Certified correlations of the spin-½ Heisenberg two-leg ladder with four-spin exchange

Each cell n ∈ ℤ has spins aₙ and bₙ of length ½ (ħ = 1), and

H = Σₙ [aₙ·aₙ₊₁ + bₙ·bₙ₊₁ + 0.5 aₙ·bₙ − 4 (aₙ·aₙ₊₁)(bₙ·bₙ₊₁)].

Bound the mean of O = bₙ·aₙ₊₁, averaged over n, in every ground state, and then other correlations.

Bounds, including those on probabilities, are rounded outwards (lower ones down, upper ones up). Widths and probabilities come from the printed bounds.

The spectrum of O runs from −0.75 to 0.25. A matrix-product state of bond dimension χ = 48 has energy at most U = −2.0747 per cell. A ground state of H is a trial state for H + tΣₙO, so if that operator's energy is at least L(t), then t⟨O⟩ ≥ L(t) − U.

For t = 2, that operator is the sum of the translates of

K = 0.45 a₁·a₂ + 0.55 a₂·a₃ + 0.55 b₁·b₂ + 0.45 b₂·b₃ + 0.31 a₁·b₁ − 0.12 a₂·b₂ + 0.31 a₃·b₃ − 2 (a₁·a₂)(b₁·b₂) − 2 (a₂·a₃)(b₂·b₃) + b₁·a₂ + b₂·a₃.

The sectors of K begin at −2.442 for total spin 0, −2.4444 for 1, −0.266 for 2 and 0.875 for 3. So ⟨O⟩ ≥ (−2.445 + 2.0747)/2 ≥ −0.186.

Averaged over translations, any state's density matrix on the consecutive sites a₁, b₁, a₂, b₂, a₃, b₃, a₄, b₄, a₅, b₅ (written a₁…b₅) has equal marginals on its first and last eight spins. Minimizing the energy over all such matrices, at round values of t picked with hindsight from the optimization below, gives:

t | L(t) | ⟨O⟩
−5 | −3.113 | ≤ 0.208
−2 | −2.465 | ≤ 0.196
−1 | −2.278 | ≤ 0.204
0.5 | −2.095 | ≥ −0.041
1 | −2.099 | ≥ −0.025
2 | −2.253 | ≥ −0.090

With t optimized for each side, and shown rounded, the interval closes as follows. Each row rests on separate certificates, which are not printed. At infinite t, H drops out, which leaves a bound on O alone, such as an end of its spectrum. Widths are fractions of the operator's spectral range.

best cluster tried of each length, by L(0) | L(0) | best t (lower, upper) | ⟨O⟩ | width | time
a₁…b₂ | −3.763 | 5.54, −∞ | −0.618 to 0.25 | 87% | 0.06 s
a₁…a₃ | −2.761 | 3.365, −36 | −0.326 to 0.249 | 58% | 0.07 s
a₁…b₃ | −2.283 | 1.519, −5.1 | −0.174 to 0.236 | 41% | 0.09 s
a₁…a₄ | −2.283 | 1.57, −5.3 | −0.160 to 0.225 | 39% | 0.1 s
a₁…b₄ | −2.283 | 1.57, −5.3 | −0.160 to 0.225 | 39% | 0.2 s
a₁…a₅ | −2.146 | 1.009, −1.967 | −0.055 to 0.198 | 25% | 0.3 s
a₁…b₅ | −2.133 | 0.822, −1.78 | −0.021 to 0.195 | 22% | 1 s

Without any U, a₁…b₅ allows −0.75 to 0.25; with U = −0.87499 (χ = 1), −0.579 to 0.25; with U = −1.397 (χ = 2), −0.404 to 0.25; with U = −2.036 (χ = 4), −0.063 to 0.212; with U = −2.062 (χ = 8), −0.036 to 0.202.

The same method bounds other means. The last two columns, from the density matrix that gives L(0) and from the trial state, are uncertified.

operator | spectral range | proved on a₁…b₅ | width | at L(0) | trial state
aₙ·aₙ₊₁ | 1 | −0.444 to −0.326 | 12% | −0.397 | −0.367
aₙ·bₙ | 1 | −0.433 to 0.017 | 45% | −0.210 | −0.323
(aₙ·aₙ₊₁)(bₙ·bₙ₊₁) | 0.75 | 0.276 to 0.324 | 6.4% | 0.308 | 0.295
bₙ·aₙ₊₁ | 1 | −0.021 to 0.195 | 22% | 0.106 | 0.148
bₙ·aₙ₊₂ | 1 | −0.154 to 0.059 | 21% | −0.044 | −0.058
aₙ·aₙ₊₂ | 1 | 0.002 to 0.181 | 18% | 0.099 | 0.076
bₙ·aₙ₊₃ | 1 | −0.047 to 0.136 | 18% | 0.048 | 0.038
aₙ·aₙ₊₃ | 1 | −0.239 to 0.007 | 25% | −0.115 | −0.050
bₙ·aₙ₊₄ | 1 | −0.305 to 0.116 | 42% | −0.044 | −0.020

These averages over n have consequences. The spins aₙ and aₙ₊₁ are entangled for at least some n, as −0.326 < −0.25, the limit for separable states, and form a singlet with mean probability 57.6 to 69.4%. The signs of ⟨aₙ·bₙ⟩, ⟨bₙ·aₙ₊₁⟩, ⟨bₙ·aₙ₊₂⟩, ⟨bₙ·aₙ₊₃⟩, ⟨aₙ·aₙ₊₃⟩ and ⟨bₙ·aₙ₊₄⟩ stay open.